The magnetization curve of a spin-½ Heisenberg strip with four sites, one pentagon and one pendant spin per cell

Each cell n ∈ ℤ has spins aₙ, bₙ, cₙ and dₙ of length ½ (ħ = 1), and

H = H₀ − h Sᶻ_total, with H₀ = Σₙ [aₙ·bₙ + aₙ·aₙ₊₁ + bₙ·cₙ + bₙ·dₙ + dₙ·bₙ₊₁].

Bound M, the ground state's Sᶻ per cell, for h ≥ 0.

Bounds on energies, M and h are rounded outwards (lower ones down, upper ones up). Widths come from the printed bounds.

Let e(h) be the ground-state energy per cell. At h = 2.25, the translates of

K = 0.5 a₁·b₁ + 0.5 a₂·b₂ + a₁·a₂ + b₁·c₁ + b₁·d₁ + d₁·b₂ − 1.25 aᶻ₁ − aᶻ₂ − 1.5 bᶻ₁ − 0.75 bᶻ₂ − 2.25 cᶻ₁ − 2.25 dᶻ₁

add up to H. The lowest sectors of K begin at −3.066 for total Sᶻ = 0 (20 states), −3.607 for 1 (15), −3.610 for 2 (6) and −3.25 for 3 (1). So e(2.25) ≥ −3.610.

Below, L ≤ e comes in the same way from clusters of up to ten spins, with the best added operator that cancels between translates. These are separate certificates, which are not printed, and L(2.25) = −3.5666 improves on the bound from K. A matrix-product state with ⟨H₀⟩ ≤ ε and magnetization m (both rounded safely) gives e ≤ U = ε − hm, rounded up. Reversing all spins shows that M ≥ 0 for h > 0. A ground state at h is a trial state at h′, so (h′ − h)M ≤ U(h) − L(h′), and the best h′ on each side gives the last column. A cluster certificate proves M = 2 for h > 2.841.

h | ε | m | U | L | proved M
0 | −1.7085 | 0.4443 | −1.7085 | −1.778 | within ±0.70
0.25 | −1.7029 | 0.5783 | −1.8474 | −1.914 | 0.27 to 0.73
0.5 | −1.6839 | 0.6283 | −1.998 | −2.069 | 0.44 to 0.77
0.75 | −1.6447 | 0.6904 | −2.1625 | −2.233 | 0.51 to 0.82
1 | −1.5654 | 0.7801 | −2.3455 | −2.4 | 0.57 to 0.91
1.25 | −1.3129 | 1 | −2.5629 | −2.5716 | 0.65 to 1.01
1.5 | −1.3129 | 1 | −2.8129 | −2.8163 | 0.965 to 1.005
1.75 | −1.3129 | 1 | −3.0629 | −3.0662 | 0.986 to 1.008
2 | −1.3129 | 1 | −3.3129 | −3.3161 | 0.993 to 1.015
2.25 | −1.3129 | 1 | −3.5629 | −3.5666 | 0.99 to 1.28
2.5 | −0.373 | 1.3964 | −3.864 | −3.882 | 1.18 to 1.69
2.75 | 0.7681 | 1.8285 | −4.2602 | −4.285 | 1.51 to 1.96
3 | 1.25 | 2 | −4.75 | −4.75 | 2

The trial energy −1.3129 − h exceeds L(1.25) by at most 0.0087 and L(2.25) by at most 0.0037, so 1 − 0.0087/(h − 1.25) ≤ M ≤ 1 + 0.0037/(2.25 − h) in between. For 1.5 ≤ h ≤ 2, this keeps M within 0.965 to 1.015, where 1 is 1/2 of saturation. The trial state at h = 1.25 has, averaged over n, ⟨aᶻₙ⟩ = 0.346, ⟨bᶻₙ⟩ = −0.237, ⟨cᶻₙ⟩ = 0.451, ⟨dᶻₙ⟩ = 0.440, ⟨aₙ·bₙ⟩ = −0.508, ⟨aₙ·aₙ₊₁⟩ = 0.065, ⟨bₙ·cₙ⟩ = −0.333, ⟨bₙ·dₙ⟩ = −0.269 and ⟨dₙ·bₙ₊₁⟩ = −0.269.

At h = 1.75, the rows 1.5 and 2.25 give (−2.8163 + 3.0629)/0.25 ≤ M ≤ (−3.0629 + 3.5666)/0.5. That interval depends on the cluster (a run of sites in the order a₁, b₁, c₁, d₁, a₂, …) as follows. The row a₁…b₂ beats the −3.610 of K on the same cluster, because K has only simple weights and no other added operator.

best of up to three clusters of each length, by the sum of both L | L(1.5) | L(2.25) | M(1.75) | width, as a part of saturation | time
a₁…b₂ | −2.883 | −3.596 | 0.71 to 1.07 | 18% | 0.2 s
d₁…b₃ | −2.844 | −3.591 | 0.87 to 1.06 | 9.5% | 0.3 s
c₁…b₃ | −2.841 | −3.59 | 0.88 to 1.06 | 9.0% | 0.6 s
a₁…a₃ | −2.8174 | −3.569 | 0.982 to 1.013 | 1.6% | 2 s
first table (up to 10 spins) | −2.8163 | −3.5666 | 0.986 to 1.008 | 1.1% | 8 s

The rounded table can't prove an exactly flat plateau, but it limits how wide one can be. A state of magnetization M has ⟨H₀⟩ ≥ L + hM for every row of the first table. To be a ground state it must lie at or below every trial energy, which is possible only between the fields listed here for chosen values of M.

M | ⟨H₀⟩ ≥ | lowest h | highest h
0 | −1.778 | 0 | (−1.7029 + 1.778)/0.5783 ≤ 0.13
1 | −1.3161 | (−1.3161 + 1.5654)/(1 − 0.7801) ≥ 1.13 | (−0.373 + 1.3161)/(1.3964 − 1) ≤ 2.38